Moment bounds for ions of spin 1/2 and 1 joined by a ligand at 80°

The cluster has five orbitals and seven electrons, with model parameters in eV:
- ion A: orbital d₁ at ε = 0; U = 5
- ligand L: orbitals x and y at ε = −8; U = 4, J = 0.8
- ion B: orbitals d₁ and d₂ at ε = −3.4; U = 5, J = 0.8
Each atom has Σ εᵢnᵢ + U Σ nᵢ↑nᵢ↓, plus Kanamori's (U − 5J/2)nᵢnⱼ − 2J Sᵢ·Sⱼ + J(c†ᵢ↑c†ᵢ↓cⱼ↓cⱼ↑ + h.c.) for each pair of its orbitals. The hopping −t Σσ (c†ᵢσ cⱼσ + h.c.) has t = 0.51 for A(d₁)–L(x); t = −0.51 for B(d₁)–L(x); t = 0.61 for A(d₁)–L(y) and B(d₁)–L(y); t = 0.1 for A(d₁)–B(d₁).

E(S) is this finite model's lowest energy with total spin S, measured from −20.2 eV, the rounded minimum without hopping. Do high-degree operators on single atoms or bilinears between atoms give the better lower bound?

Bounds are rounded outwards (lower ones down, upper ones up). Gaps and percentages come from the printed numbers, and those marked ≤ are rounded up.

Writing n(s) for n electrons with spin s, the interacting atoms have these lowest energies at and near their fillings:
- A: 0(0) at 0; 1(1/2) at 0; 2(0) at 5
- L: 2(0) at −12.8; 2(1) at −14.4; 3(1/2) at −16; 4(0) at −16
- B: 1(1/2) at −3.4; 2(0) at −2.6; 2(1) at −4.2; 3(1/2) at 0.8

Without hopping, a lowest state has 1(1/2) on A, 4(0) on L and 2(1) on B, at −16 − 4.2. With it, numerical eigenvectors give E(1/2) ≤ −0.24871 and E(3/2) ≤ −0.24673. For certified lower bounds we minimize ⟨H⟩ over symmetric moments that make ⟨X†Y⟩ positive semidefinite for X and Y in one list for the whole cluster, in a state annihilated by Σnᵢ − 7, by the total Sᶻ − S and S⁺, and by operators that lead to an impossible sector. The list always has 1, c, c† and the bilinears within each atom.

One route adds the bilinears between atoms, which gives the D, Q and G conditions. The other makes each interacting atom's density matrix positive, and adds the spin-½ parts of its cubic operators c†cc and quintic ones c†c†ccc, with adjoints, in which just one orbital, a hopping one, appears an odd number of times. For example, with L's orbitals numbered in order, the commutator of c₁↑ with that atom's energy is −8c₁↑ + 4n₁↓c₁↑ + 1.6n₂↑c₁↑ + 2.4n₂↓c₁↑ − 0.8S⁻₂c₁↓ + 0.8c†₁↓c₂↓c₂↑. Spin dressing adds Sᶻc↑ + S⁻c↓, with an ion's spin and another atom's hopping electron.

constraints | moments for each S | seconds | E(1/2) ≥ | E(3/2) ≥ | gap/|E(1/2)|
atomic density matrices | 127, 127 | 0.1 | −0.365 | −0.24748 | 47%
those + cubic | 277, 277 | 0.5 | −0.2552 | −0.24676 | 2.6%
those + cubic + quintic | 549, 549 | 1.5 | −0.2548 | −0.24674 | 2.4%
DQG | 273, 273 | 0.3 | −0.24873 | −0.24674 | ≤0.01%
DQG + atomic density matrices | 285, 285 | 0.6 | −0.24873 | −0.24674 | ≤0.01%
both routes | 645, 645 | 2.1 | −0.24873 | −0.24674 | ≤0.01%
both + spin dressing | 847, 847 | 4.3 | −0.24873 | −0.24674 | ≤0.01%

For the doublet, which hopping takes down to −0.249 eV, DQG ends within 0.02 meV, while the atomic route leaves 6.09 meV. The trial states put the quartet 1.98 meV above the doublet, and the table proves at least 1.97 meV. These are some uncertified optimal moments for S = 1/2, each rounded on its own, where a hop is Σσ (c†c + h.c.).

mean of | first row | with cubic | DQG | last row | trial state, symmetrized
electrons in A(d₁) | 1.000 | 1.014 | 1.023 | 1.023 | 1.023
electrons in L(x) | 1.964 | 1.979 | 1.980 | 1.980 | 1.980
electrons in L(y) | 1.992 | 1.973 | 1.974 | 1.974 | 1.974
electrons in B(d₁) | 1.000 | 1.018 | 1.023 | 1.023 | 1.023
electrons in B(d₂) | 1.044 | 1.016 | 1.000 | 1.000 | 1.000
spin squared on A | 0.750 | 0.739 | 0.732 | 0.732 | 0.732
spin squared on B | 1.940 | 1.955 | 1.971 | 1.971 | 1.971
hop A(d₁)–L(x) | 0.357 | 0.212 | 0.203 | 0.203 | 0.203
hop A(d₁)–L(y) | 0.065 | 0.225 | 0.219 | 0.219 | 0.219
hop A(d₁)–B(d₁) | 1.478 | 0.134 | 0.085 | 0.085 | 0.085
hop L(x)–B(d₁) | −0.355 | −0.210 | −0.203 | −0.203 | −0.203
spin product of A and B | −0.960 | −0.961 | −0.965 | −0.965 | −0.965

Scaling every hopping changes the comparison as follows, leaving out S = 3/2 (within 1 meV throughout).

S | factor | E(S) ≤ | with cubic | gap | DQG | gap
1/2 | 0.25 | −0.016079 | −0.01622 | 0.88% | −0.016080 | ≤0.01%
1/2 | 0.5 | −0.063798 | −0.06470 | 1.4% | −0.063800 | ≤0.01%
1/2 | 2 | −0.91916 | −0.9830 | 6.9% | −0.91917 | ≤0.01%
1/2 | 4 | −3.01541 | −3.478 | 15% | −3.01558 | ≤0.01%